Ising complete graph of seven spins with a staggered mode

With Pauli matrices X, Y, Z, and no cut-off on the quanta, whose energy is the unit,
H = h + a†a + gV(a + a†), g = 0.2,
h = X₁ + X₂ + X₃ + X₄ + X₅ + X₆ + X₇ + 0.5(Z₁Z₂ + Z₁Z₃ + Z₁Z₄ + Z₁Z₅ + Z₁Z₆ + Z₁Z₇ + Z₂Z₃ + Z₂Z₄ + Z₂Z₅ + Z₂Z₆ + Z₂Z₇ + Z₃Z₄ + Z₃Z₅ + Z₃Z₆ + Z₃Z₇ + Z₄Z₅ + Z₄Z₆ + Z₄Z₇ + Z₅Z₆ + Z₅Z₇ + Z₆Z₇),
V = Z₁ − Z₂ − Z₃ − Z₄ − Z₅ − Z₆ − Z₇.
Enclose the lowest energy E.

Bounds are rounded outwards (lower ones down, upper ones up). Gaps come from the printed numbers.

h has the lowest level −7.615. With |A|² = A†A, dropping |a + gV|² leaves h − 0.04V² ≥ −7.847, where
V² = 7 − 2(Z₁Z₂ + Z₁Z₃ + Z₁Z₄ + Z₁Z₅ + Z₁Z₆ + Z₁Z₇ − Z₂Z₃ − Z₂Z₄ − Z₂Z₅ − Z₂Z₆ − Z₂Z₇ − Z₃Z₄ − Z₃Z₅ − Z₃Z₆ − Z₃Z₇ − Z₄Z₅ − Z₄Z₆ − Z₄Z₇ − Z₅Z₆ − Z₅Z₇ − Z₆Z₇).
The bound ignores the commutators
C = [h, V] = −2i(Y₁ − Y₂ − Y₃ − Y₄ − Y₅ − Y₆ − Y₇),
D = [V, C] = −4(X₁ + X₂ + X₃ + X₄ + X₅ + X₆ + X₇),
C†C = 28 − 8(Y₁Y₂ + Y₁Y₃ + Y₁Y₄ + Y₁Y₅ + Y₁Y₆ + Y₁Y₇ − Y₂Y₃ − Y₂Y₄ − Y₂Y₅ − Y₂Y₆ − Y₂Y₇ − Y₃Y₄ − Y₃Y₅ − Y₃Y₆ − Y₃Y₇ − Y₄Y₅ − Y₄Y₆ − Y₄Y₇ − Y₅Y₆ − Y₅Y₇ − Y₆Y₇).

Eigenstates have ⟨[H, Va]⟩ = ⟨(C − V)a − gV²⟩ = 0. Adding cg times this and its adjoint turns the square into |a + g(1 − c)V − gcC|², and leaves h − g²[(1 + c²)V² − c(1 − c)D + c²C†C]. Its lowest level, a lower bound on E for any c, is at least −7.767 at c = 0.1, −7.748 at 0.15, −7.742 at 0.2, −7.751 at 0.25 and −7.774 at 0.3 (near the best of eleven values tried, 50 ms in all). For c = 0.2 the operator is
h − 0.0416V² + 0.0064D − 0.0016C†C = −0.336 + 0.9744(X₁ + X₂ + X₃ + X₄ + X₅ + X₆ + X₇) + 0.0128(Y₁Y₂ + Y₁Y₃ + Y₁Y₄ + Y₁Y₅ + Y₁Y₆ + Y₁Y₇ − Y₂Y₃ − Y₂Y₄ − Y₂Y₅ − Y₂Y₆ − Y₂Y₇ − Y₃Y₄ − Y₃Y₅ − Y₃Y₆ − Y₃Y₇ − Y₄Y₅ − Y₄Y₆ − Y₄Y₇ − Y₅Y₆ − Y₅Y₇ − Y₆Y₇) + 0.5832(Z₁Z₂ + Z₁Z₃ + Z₁Z₄ + Z₁Z₅ + Z₁Z₆ + Z₁Z₇) + 0.4168(Z₂Z₃ + Z₂Z₄ + Z₂Z₅ + Z₂Z₆ + Z₂Z₇ + Z₃Z₄ + Z₃Z₅ + Z₃Z₆ + Z₃Z₇ + Z₄Z₅ + Z₄Z₆ + Z₄Z₇ + Z₅Z₆ + Z₅Z₇ + Z₆Z₇).

The adiabatic bound works with the coordinate q = (a + a†)/2 instead. The zero-point energy of an oscillator of frequency κ gives a†a ≥ (1 − κ²)q² − (1 − κ)/2, and what is left can be minimized at each q. The lowest level of h + 0.4qV is concave in q, so it lies above its chords, and its slope is at most 2.8 in size. At q = 0, ±0.2, …, ±1.6 it is at least −7.616, −7.632, −7.68, −7.757, −7.861, −7.988, −8.136, −8.303, −8.486. With κ = 0.65 the worst piece is −7.616 − 0.08q + 0.5775q² − 0.175, at q ≈ 0.069, so E ≥ −7.794. A finer and wider grid gives −7.730 at κ = 0.8, and a coherent state at q = 0 gives E ≤ −7.615.

Ritz gives −7.6822 with 1 quantum, −7.68870 with 2 and −7.6894322 with 4. From below, E ≥ x if every 128×128 pivot Fₙ = h + n − x − (n + 1)g²VFₙ₊₁⁻¹V is positive, where a completed square shows Fₙ ≥ n/2 for large n. With that and Ritz at 19 quanta, E is in [−7.6894371, −7.6894370] (0.2 s). Relative to the shift from h's level (≈ 0.0744) the gaps are 212% (square), 71% (commutator) and 55% (adiabatic).

uncertified means | h | V² | D | C†C
lowest level at c = 0 | −7.60 | 6.21 | 26.82 | 35.11
at c = 0.2 | −7.60 | 6.05 | 26.75 | 36.06
Ritz state, with ⟨a†a⟩ ≈ 0.033 | −7.56 | 5.83 | 26.56 | 39.31

As g varies, with the lower bounds on the left:
g | square | commutator (c) | adiabatic (κ) | E | coherent state
0.05 | −7.629 | −7.623 (0.2) | −7.623 (0.985) | [−7.620, −7.619] | −7.615
0.1 | −7.671 | −7.645 (0.2) | −7.642 (0.95) | [−7.633, −7.632] | −7.615
0.15 | −7.742 | −7.684 (0.2) | −7.676 (0.88) | [−7.656, −7.655] | −7.615
0.2 | −7.847 | −7.742 (0.2) | −7.730 (0.8) | [−7.690, −7.689] | −7.615
0.3 | −8.191 | −7.942 (0.2) | −7.907 (0.5) | [−7.812, −7.811] | −7.615
0.4 | −8.855 | −8.403 (0.2) | −8.388 (0.15) | [−8.142, −8.141] | −7.923